Quantum bond vibrations in a C₁₂H₁₀ skeleton with one five-membered ring and one six-membered ring

In a Su–Schrieffer–Heeger model without Coulomb terms, 12 π electrons in all, each of spin ½, move on 12 carbon atoms, bonded along 1–2–3–4–5–6–7–8–4, 2–12–11–5, 7–9–10. The one-electron matrix h has −t on each of the 13 bonds, and each t is the coordinate of its own untruncated oscillator, with the potential (t − 1)²/κ and the quantum ω. In units of an unstrained bond's hopping, κ = 1 and ω = 0.2. Enclose the ground energy E, counted from the free oscillators' zero-point energy.

Bounds are rounded outwards (lower ones down, upper ones up), and both terms of a bond's energy are rounded so as to lower it. The tables' gaps come from the printed numbers.

At t = 1, det(x + h) = x¹² − 13x¹⁰ + 60x⁸ − 2x⁷ − 121x⁶ + 10x⁵ + 105x⁴ − 14x³ − 31x² + 6x + 1. The occupied Hückel levels are −2.396, −1.849, −1.341, −1.192, −0.595, −0.372, which before rounding give −15.489. A Lewis structure that doubles 1–2, 3–4, 5–6, 7–8, 9–10, 11–12, at t = 2, gives E ≤ −6·3 = −18.

At any geometry the electrons' energy is at least −tr|X|, with X = h − μ, and tr|X| ≤ tr(A + XA⁻¹X)/2 for every matrix A > 0. That is quadratic in the t's, so H lies above a set of softened harmonic oscillators. For μ = 0 and a diagonal A, each atom adds −A/2. A bond gains −ct², with c the mean of 1/A on its two atoms, and its ground energy is −c/(1 − κc) + (ω/2)(√(1 − κc) − 1).
A = 2.5, as in McClelland's bound, gives E ≥ −12·1.25 − 13(0.6667 + 0.0226) = −23.9609. Better, take A = 1.9 on the two atoms with one bond, 2.4 on the six atoms with two bonds and 2.8 on the four atoms with three bonds:
one bond of type 1–2: c = 215/456, 1 − κc = 241/456, energy −0.8922 − 0.0274
one bond of type 1–3: c = 235/532, 1 − κc = 297/532, energy −0.7913 − 0.0253
one bond of type 2–2: c = 5/12, 1 − κc = 7/12, energy −0.7143 − 0.0237
nine bonds of type 2–3: c = 65/168, 1 − κc = 103/168, energy −0.6311 − 0.0217
one bond of type 3–3: c = 5/14, 1 − κc = 9/14, energy −0.5556 − 0.0199
So E ≥ −(2·1.9 + 6·2.4 + 4·2.8)/2 − 1·0.9196 − 1·0.8166 − 1·0.738 − 9·0.6528 − 1·0.5755 = −23.6249.

From above, relaxing the bonds to t = 1 + κp, with p the bond order, moves the levels to −3.71, −2.91, −2.19, −2.05, −1.14, −0.85, at an elastic cost of 5.179. From the unrounded levels, that determinant gives E ≤ −20.505, and mixing in states with one phonon and one electron–hole pair gives E ≤ −20.602 (40 ms). The unrounded levels' HOMO–LUMO gap goes from 0.482 to 1.230. The tables give upper minus lower bound relative to the upper bound's gain over Hückel, here 5.113. The choice A = |X|, with μ at the Fermi level, makes the inequality exact at one geometry. At the relaxed one its diagonal is 1.56, 2.57, 1.98, 2.46, 2.40, 1.97, 2.42, 1.95, 2.26, 1.83, 2.17, 2.11. The first two rows are worked above, and each later bound is a separate certificate with a full matrix A.
A | E ≥ | gap
a number | −23.9609 | 66%
by number of bonds | −23.6249 | 59%
|X| with every t ≈ 1.59 | no bound: the oscillators are unstable | undefined
|X| at the relaxed geometry | −21.068 | 9.1%
optimized (40 ms) | −21.026 | 8.3%

At the relaxed geometry the comparison potential touches the true one and is convex, so for classical nuclei that geometry is the global minimum (to 10⁻⁶ in energy). The optimized A leaves frequencies of 0.36, 0.41, 0.47, 0.53, 0.58, 0.60, 0.67, 0.68, 0.70, 0.75, 0.76, 0.78, 0.80 times ω. Against the determinant it loses 0.521, 5.6% of that in the potential's minimum and 94.4% in zero-point energy, while the phonon admixture gains 0.097. Uncertified:
bonds | Hückel p | relaxed t | mean t in the lower bound
1–2 | 0.71 | 1.83 | 1.77
2–3 | 0.51 | 1.41 | 1.44
2–12 | 0.46 | 1.36 | 1.38
3–4 | 0.66 | 1.77 | 1.70
4–5 | 0.44 | 1.37 | 1.39
4–8 | 0.52 | 1.42 | 1.45
5–6 | 0.66 | 1.77 | 1.68
5–11 | 0.50 | 1.39 | 1.43
6–7 | 0.53 | 1.44 | 1.49
7–8 | 0.66 | 1.78 | 1.69
7–9 | 0.42 | 1.32 | 1.34
9–10 | 0.90 | 1.94 | 1.92
11–12 | 0.79 | 1.87 | 1.82

one change | range of relaxed t | E ≥, relaxed A | E ≥, optimized A | E ≤ | gap
ω = 0.03 | as above | −20.591 | −20.589 | −20.521 | 1.4%
ω = 0.3 | as above | −21.349 | −21.267 | −20.645 | 12%
ω = 0.5 | as above | −21.911 | −21.720 | −20.722 | 19%
ω = 1 | as above | −23.316 | −22.753 | −20.880 | 35%
κ = 0.1 | 1.04 to 1.09 | −16.057 | −16.055 | −15.993 | 12%
κ = 0.2 | 1.08 to 1.18 | −16.620 | −16.615 | −16.498 | 12%
κ = 0.3 | 1.12 to 1.28 | −17.181 | −17.171 | −17.004 | 11%
κ = 1.2 | 1.37 to 2.14 | unstable | −22.129 | −21.654 | 7.7%
κ = 1.5 | 1.43 to 2.43 | unstable | −23.791 | −23.255 | 6.9%